The spectral gap from a supersymmetric partner

(a) On the line let W = x³/2 + 3x/2 + 2 and H₋ = −d²/dx² + W² − W′. Bound the gap Δ above its ground state.
(b) As in (a), with W = x³ + 3x/2 + 2.
(c) As in (a), with W = 2x³ + 3x/2 + 2.

Bounds are rounded outwards (lower ones down, upper ones up). Percentages come from the rounded numbers as printed.

(a) With Q = d/dx + W, H₋ = Q†Q annihilates the normalizable exp(−∫W). QQ† has the same spectrum without that zero, so Δ is the lowest level of H = QQ† = −d²/dx² + V, with V = W² + W′. Here V = x⁶/4 + 3x⁴/2 + 2x³ + 15x²/4 + 6x + 11/2.

As H = H₋ + 2W′ and
  2W′ − 3 = 3x² ≥ 0
the Bakry–Émery bound is Δ ≥ 3.

For real w(x), integrating ‖ψ′ + wψ‖² by parts gives H = A†A + U, with A = d/dx + w and U = V + w′ − w². As A†A ≥ 0, Δ ≥ inf U, and a number lies under U if the difference can be written with no negative term.

With w = ax², U = x⁶/4 + (3/2 − a²)x⁴ + 2x³ + 15x²/4 + (2a + 6)x + 11/2, and inf U is largest near a = −1.12. For w = −x²,
  w′ = −2x and w² = x⁴
  U = x⁶/4 + x⁴/2 + 2x³ + 15x²/4 + 4x + 11/2
  U − 31/8 = x⁶/4 + x⁴/2 + 2x³ + 15x²/4 + 4x + 13/8 = (x + 1)²[(1/4)(x² − x)² + x² + 1/2] + 2(x + 3/4)² ≥ 0
so Δ ≥ 31/8 = 3.875.

No orthogonality is needed for an upper bound on the partner. Take ψ = φ = e^(−3(x + 2/3)²/2), so that ψ′/φ = −3x − 2. Averaging over the normalized φ², x is Gaussian with mean −2/3 and variance 1/6, so ⟨x⟩ = −2/3, ⟨x²⟩ = 11/18, ⟨x³⟩ = −17/27, ⟨x⁴⟩ = 235/324 and ⟨x⁶⟩ = 7037/5832. Then
  kinetic = ⟨9x² + 12x + 4⟩ = 11/2 − 8 + 4 = 3/2
  potential = ⟨x⁶/4 + 3x⁴/2 + 2x³ + 15x²/4 + 6x + 11/2⟩ = 7037/23328 + 235/216 − 34/27 + 55/24 − 4 + 11/2 = 91493/23328
and Δ ≤ 3/2 + 91493/23328 < 5.423.

So 3.875 ≤ Δ ≤ 5.423, a gap of 29% of Δ itself. Numerically (uncertified) Δ ≈ 5.3608. On the same scale the lower bounds 3.000 and 3.875 miss it by 44% and 28%, and the upper by 1.2%.

(b) Here V = x⁶ + 3x⁴ + 4x³ + 21x²/4 + 6x + 11/2.

As H = H₋ + 2W′ and
  2W′ − 3 = 6x² ≥ 0
the Bakry–Émery bound is Δ ≥ 3.

With w = ax², U = x⁶ + (3 − a²)x⁴ + 4x³ + 21x²/4 + (2a + 6)x + 11/2, and inf U is largest near a = −1.78. For w = −3x²/2,
  w′ = −3x and w² = 9x⁴/4
  U = x⁶ + 3x⁴/4 + 4x³ + 21x²/4 + 3x + 11/2
  U − 29/6 = x⁶ + 3x⁴/4 + 4x³ + 21x²/4 + 3x + 2/3 = (x + 1/2)²[(x + 1/2)²[(x − 1)² + 9/4] + 141/128] + (27/128)(x + 17/18)² ≥ 0
so Δ ≥ 29/6 > 4.833.

With w = bx + a, U = x⁶ + 3x⁴ + 4x³ + (21/4 − b²)x² + (6 − 2ab)x − a² + b + 11/2, and inf U is largest near a = 1.43 and b = 2.49. For w = 23x/10 + 7/5,
  w′ = 23/10 and w² = 529x²/100 + 161x/25 + 49/25
  U = x⁶ + 3x⁴ + 4x³ − x²/25 − 11x/25 + 146/25
  U − 7133/1280 = (x + 3/4)²[x²(x − 3/4)² + (33/8)(x − 35/132)² + 1729/21120] + (1489/6400)(x + 1/2)² ≥ 0
so Δ ≥ 7133/1280 > 5.572.

Take ψ = φ = e^(−5(x + 1/2)²/3), so that ψ′/φ = −10x/3 − 5/3. Averaging over the normalized φ², x is Gaussian with mean −1/2 and variance 3/20, so ⟨x⟩ = −1/2, ⟨x²⟩ = 2/5, ⟨x³⟩ = −7/20, ⟨x⁴⟩ = 71/200 and ⟨x⁶⟩ = 23/50. Then
  kinetic = ⟨100x²/9 + 100x/9 + 25/9⟩ = 40/9 − 50/9 + 25/9 = 5/3
  potential = ⟨x⁶ + 3x⁴ + 4x³ + 21x²/4 + 6x + 11/2⟩ = 23/50 + 213/200 − 7/5 + 21/10 − 3 + 11/2 = 189/40
and Δ ≤ 5/3 + 189/40 = 767/120 < 6.392.

So 5.572 ≤ Δ ≤ 6.392, a gap of 13% of Δ itself. Numerically (uncertified) Δ ≈ 6.3084. On the same scale the lower bounds 3.000, 4.833 and 5.572 miss it by 52%, 23% and 12%, and the upper by 1.3%.

(c) Here V = 4x⁶ + 6x⁴ + 8x³ + 33x²/4 + 6x + 11/2.

As H = H₋ + 2W′ and
  2W′ − 3 = 12x² ≥ 0
the Bakry–Émery bound is Δ ≥ 3.

With w = ax², U = 4x⁶ + (6 − a²)x⁴ + 8x³ + 33x²/4 + (2a + 6)x + 11/2, and inf U is largest near a = −3.00. For w = −3x²,
  w′ = −6x and w² = 9x⁴
  U = 4x⁶ − 3x⁴ + 8x³ + 33x²/4 + 11/2
  U − 11/2 = 4x⁶ − 3x⁴ + 8x³ + 33x²/4 = x²(x + 1)²[4(x − 1)² + 4] + x⁴ + x²/4 ≥ 0
so Δ ≥ 11/2 = 5.5.

With w = bx + a, U = 4x⁶ + 6x⁴ + 8x³ + (33/4 − b²)x² + (6 − 2ab)x − a² + b + 11/2, and inf U is largest near a = 1.23 and b = 3.00. For w = 3x + 5/4,
  w′ = 3 and w² = 9x² + 15x/2 + 25/16
  U = 4x⁶ + 6x⁴ + 8x³ − 3x²/4 − 3x/2 + 111/16
  U − 3411/512 = 4x⁶ + 6x⁴ + 8x³ − 3x²/4 − 3x/2 + 141/512 = (x − 1/4)²[4(x² + x/4 − 1/4)² + (17/2)(x + 47/68)² + 13/136] + 3x²/64 ≥ 0
so Δ ≥ 3411/512 > 6.66.

With w = kx³ + bx + a, U = (4 − k²)x⁶ + (6 − 2bk)x⁴ + (8 − 2ak)x³ + (−b² + 3k + 33/4)x² + (6 − 2ab)x − a² + b + 11/2, and inf U is largest near a = 1.04, b = 2.79 and k = 1.13. For w = 6x³/5 + 14x/5 + 21/20,
  w′ = 18x²/5 + 14/5 and w² = 36x⁶/25 + 168x⁴/25 + 63x³/25 + 196x²/25 + 147x/25 + 441/400
  U = 64x⁶/25 − 18x⁴/25 + 137x³/25 + 401x²/100 + 3x/25 + 2879/400
  U − 287/40 = (4/25)(x + 3/8)² + (64/25)x²(x² − 3/4)² + (78/25)x²(x + 137/156)² + 29x²/7800 ≥ 0
so Δ ≥ 287/40 > 7.17.

Take ψ = (1 + x/2)φ with φ = e^(−7(x + 1/2)²/4), so that ψ′/φ = −7x²/4 − 35x/8 − 5/4. Averaging over the normalized φ², x is Gaussian with mean −1/2 and variance 1/7, so ⟨x⟩ = −1/2, ⟨x²⟩ = 11/28, ⟨x³⟩ = −19/56, ⟨x⁴⟩ = 265/784, ⟨x⁵⟩ = −569/1568, ⟨x⁶⟩ = 9283/21952, ⟨x⁷⟩ = −3277/6272 and ⟨x⁸⟩ = 60071/87808. Then
  norm = ⟨x²/4 + x + 1⟩ = 11/112 − 1/2 + 1 = 67/112
  kinetic = ⟨49x⁴/16 + 245x³/16 + 1505x²/64 + 175x/16 + 25/16⟩ = 265/256 − 665/128 + 2365/256 − 175/32 + 25/16 = 75/64
  potential = ⟨x⁸ + 4x⁷ + 11x⁶/2 + 8x⁵ + 257x⁴/16 + 71x³/4 + 125x²/8 + 23x/2 + 11/2⟩ = 60071/87808 − 3277/1568 + 102113/43904 − 569/196 + 68105/12544 − 1349/224 + 1375/224 − 23/4 + 11/2 = 9089/2744
and Δ ≤ (75/64 + 9089/2744)/(67/112) = 98437/13132 < 7.50.

So 7.17 ≤ Δ ≤ 7.50, a gap of 4.4% of Δ itself. Numerically (uncertified) Δ ≈ 7.451. On the same scale the lower bounds 3.00, 5.50, 6.66 and 7.17 miss it by 60%, 26%, 11% and 3.8%, and the upper by 0.66%.